Closed-form bounds for a C₂₁H₁₅ radical with four hexagons in the Hubbard model

The molecule is C₂₁H₁₅, with the SMILES [CH2]c1ccc2cc3c(ccc4ccc(C=C)cc43)cc2c1. Its 21 carbons, numbered in that order, have one π orbital each, and the 24 bonds are 1–2–…–16, 17–18, 19–20–21, 2–21, 5–20, 7–18, 8–19, 11–18 and 14–17. The Hamiltonian is H = −t Σ hᵢⱼ + U Σ nᵢ↑nᵢ↓, where hᵢⱼ = Σσ (c†ᵢσ cⱼσ + h.c.) hops along a bond. Here t = 1 and U = 3, so energies are in units of t.

We bracket E₀, the lowest energy of this finite lattice model with 21 π electrons, from the bond graph and its spectrum. Working figures are rounded, while bounds come from interval arithmetic.

Bounds are rounded outwards (lower ones down, upper ones up), and working figures to the nearest. Gaps and percentages come from the printed bounds.

The graph is bipartite, with the 11 atoms 1, 3, 5, 7, 9, 11, 13, 15, 17, 19 and 21 on one sublattice and 10 on the other, so by Lieb's theorem the ground state has spin 1/2. Its adjacency matrix A has one zero eigenvalue, and the others are ±x, where y = x² solves y¹⁰ − 24y⁹ + 241y⁸ − … + 99 = 0. So x = 2.4997, 2.2383, 1.9115, 1.6159, 1.4494, 1.3055, 1.1187, 0.8445, 0.7058 and 0.4563. Dropping the repulsion gives E₀ ≥ −2Σx ≥ −28.292.

At half filling the repulsion equals 1.5Σ(nᵢ − 1)². Shared equally among each atom's bonds, it leaves 24 dimers, whose lowest states are singlets at w/2 − √(w²/4 + 4), with w the mean of 3/degree over the two ends.

degrees | bonds | w | energy ≥
1 and 2 | 1 | 9/4 | −1.1697
1 and 3 | 1 | 2 | −1.2361
2 and 2 | 3 | 3/2 | −1.3861
2 and 3 | 15 | 5/4 | −1.4704
3 and 3 | 4 | 1 | −1.5616

These add up to −34.8665, worse than dropping the repulsion. Give each atom all of its repulsion and half of each hop. Its d neighbours act as one orbital with hopping √d/2, so that star's lowest energy is 0.75 − √(0.5625 + d). With two of degree 1, 11 of degree 2 and eight of degree 3, E₀ ≥ −2×0.5000 − 11×0.8508 − 8×1.1375 = −19.4588.

Langer and Mattis's bound splits H − 15.75 by spin, into two copies of Tσ + 0.75Σsᵢ(nᵢσ − ½), where Tσ is one spin's hopping and sᵢ = 2nᵢ,−σ − 1 = ±1 is conserved. With s the diagonal matrix of those signs, each is at least −½tr√(A² + 0.5625 − 0.75(As + sA)). Changing sign on one sublattice reverses only the last term, so by concavity it can be dropped:
E₀ ≥ 15.75 − tr√(A² + 0.5625) ≈ 15.75 − 2(2.6098 + 2.3606 + 2.0534 + 1.7815 + 1.6319 + 1.5056 + 1.3468 + 1.1295 + 1.0299 + 0.8779) − 0.75 = −17.6538, and the certified bound is E₀ ≥ −17.654.

For upper bounds, let the two spins fill the negative levels of −A with opposite staggered potentials ±Δ. At Δ = 0.9, with ω = √(x² + Δ²), each eigenvalue ±x contributes −x²/ω to the hopping energy and Δ/ω to the total staggered moment.

x | eigenvalues | ω | x²/ω | Δ/ω
2.4997 | 2 | 2.6568 | 2.3519 | 0.3388
2.2383 | 2 | 2.4125 | 2.0767 | 0.3731
1.9115 | 2 | 2.1128 | 1.7294 | 0.4260
1.6159 | 2 | 1.8496 | 1.4117 | 0.4866
1.4494 | 2 | 1.7061 | 1.2313 | 0.5275
1.3055 | 2 | 1.5857 | 1.0748 | 0.5676
1.1187 | 2 | 1.4358 | 0.8716 | 0.6268
0.8445 | 2 | 1.2342 | 0.5778 | 0.7292
0.7058 | 2 | 1.1437 | 0.4356 | 0.7869
0.4563 | 2 | 1.0091 | 0.2063 | 0.8919
0.0000 | 1 | 0.9000 | 0.0000 | 1.0000

The hopping energy is −23.9342, and the moment per atom is m = 0.59566. Each atom's double occupancy is (1 − mᵢ²)/4, and uneven moments only lower the total, so this spin-density wave's repulsion is at most 15.75(1 − m²) ≈ 10.1617, and E₀ ≤ −13.772. A self-consistent unrestricted determinant reaches −13.883, with |n↑ − n↓| = 0.82 (1), 0.77 (16), 0.64 (21), 0.63 (19), 0.62 (6, 15), 0.61 (3, 17), 0.60 (4, 9, 10), 0.59 (12, 13), 0.49 (14), 0.48 (2, 7, 18) and 0.47 (5, 8, 11, 20) on the atoms in brackets.

A product of singlets puts the six-electron ground state on the hexagons {2, 3, 4, 5, 20, 21} and {11, 12, 13, 14, 17, 18} (at most −4.4333 each) and the two-electron one on 6–7, 8–19, 9–10 and 15–16 (1.5 − √6.25 = −1.0000 each), and leaves one electron on atom 1. The other eight bonds average to zero, so E₀ ≤ −12.866.

With the unrestricted determinant, −17.654 ≤ E₀ ≤ −13.883, a gap of 27% of that state's binding energy from separate atoms. Redoing the closed-form constructions at other U gives:

U | E₀ ≥ | ≤ spin-density wave | ≤ product of singlets | gap to the best of these
0.5 | −25.934 | −25.672 | −21.612 | 1.0%
1 | −23.848 | −23.062 | −19.448 | 3.4%
2 | −20.380 | −17.939 | −15.763 | 14%
4 | −15.479 | −10.961 | −10.651 | 41%
8 | −10.069 | −5.853 | −5.984 | 68%
16 | −5.679 | −2.981 | −3.105 | 83%